Bound states of a waveguide junction with four leads

· · · A · ↑
· · B C D E
← F G · · ↓
· ↓ · · · ·

The lettered columns are 2, 2, 2, 1 and 2 wide, and the rows, from the top, 2, 1 and 1 high. Each arrow continues its row or column to infinity. With hard walls, bound the eigenvalues λₙ of −∇² below the continuum.

Bounds are rounded outwards (lower ones down, upper ones up). Gaps and binding energies come from the printed numbers.

The leads are 1 and 2 wide, so the continuum's edge is π²/4 = 2.467401. Cutting off the leads and separating these pieces, with Neumann conditions on all sides that aren't entirely wall, can only lower any level that lies below the edge:

piece | size | hard on | levels/π²
A | 2×2 | left, right, top | too high: (1/2)² + (1/4)² = 5/16
BG | 2×2 | bottom, top | too high: 0 + (1/2)² = 1/4
CD | 3×1 | bottom | too high: 0 + (1/2)² = 1/4
E | 2×1 | right | (1/4)² + 0 = 1/16; too high: (3/4)² + 0 = 9/16
F | 2×1 | top | too high: 0 + (1/2)² = 1/4

With one value below 1/4, at most one level lies there. Hard walls around AC give 13/36, too high to show binding.

Cut each lead off. A hard wall at the cut raises the levels. A Robin wall with the coefficient κ = √(t − ε), where t is that lead's threshold, can only lower any level that lies below the energy ε. With ε at the edge, finite elements (Lehmann–Goerisch from below, Ritz from above) bracket the count:

lead kept, in widths | Robin levels ≥ | hard levels ≤ | count | time
0 | 1.981, 3.388 | 3.391 | 0 to 1 | 0.4 s
1/2 | 2.320, 2.936 | 3.275 | 0 to 1 | 0.6 s
3/2 | 2.394, 2.599 | 2.537 | 0 to 1 | 0.4 s

Putting ε at the level gives the lower bound below, and trial tails that decay at the rate κ give the upper one. Binding is the edge minus the upper bound.

n | widest lead's κ | lower | upper | binding/edge | gap/binding
1 | 0.1993 | 2.42760 | 2.42766 | 1.61% | 0.15%

So exactly one level lies below the edge, and the hard walls miss it. The maps give the trial probabilities in percent (uncertified).

n = 1, with 82% in the leads:
 ·  · <1  ·  ·
 · <1 <1 <1 18
<1 <1  ·  ·  ·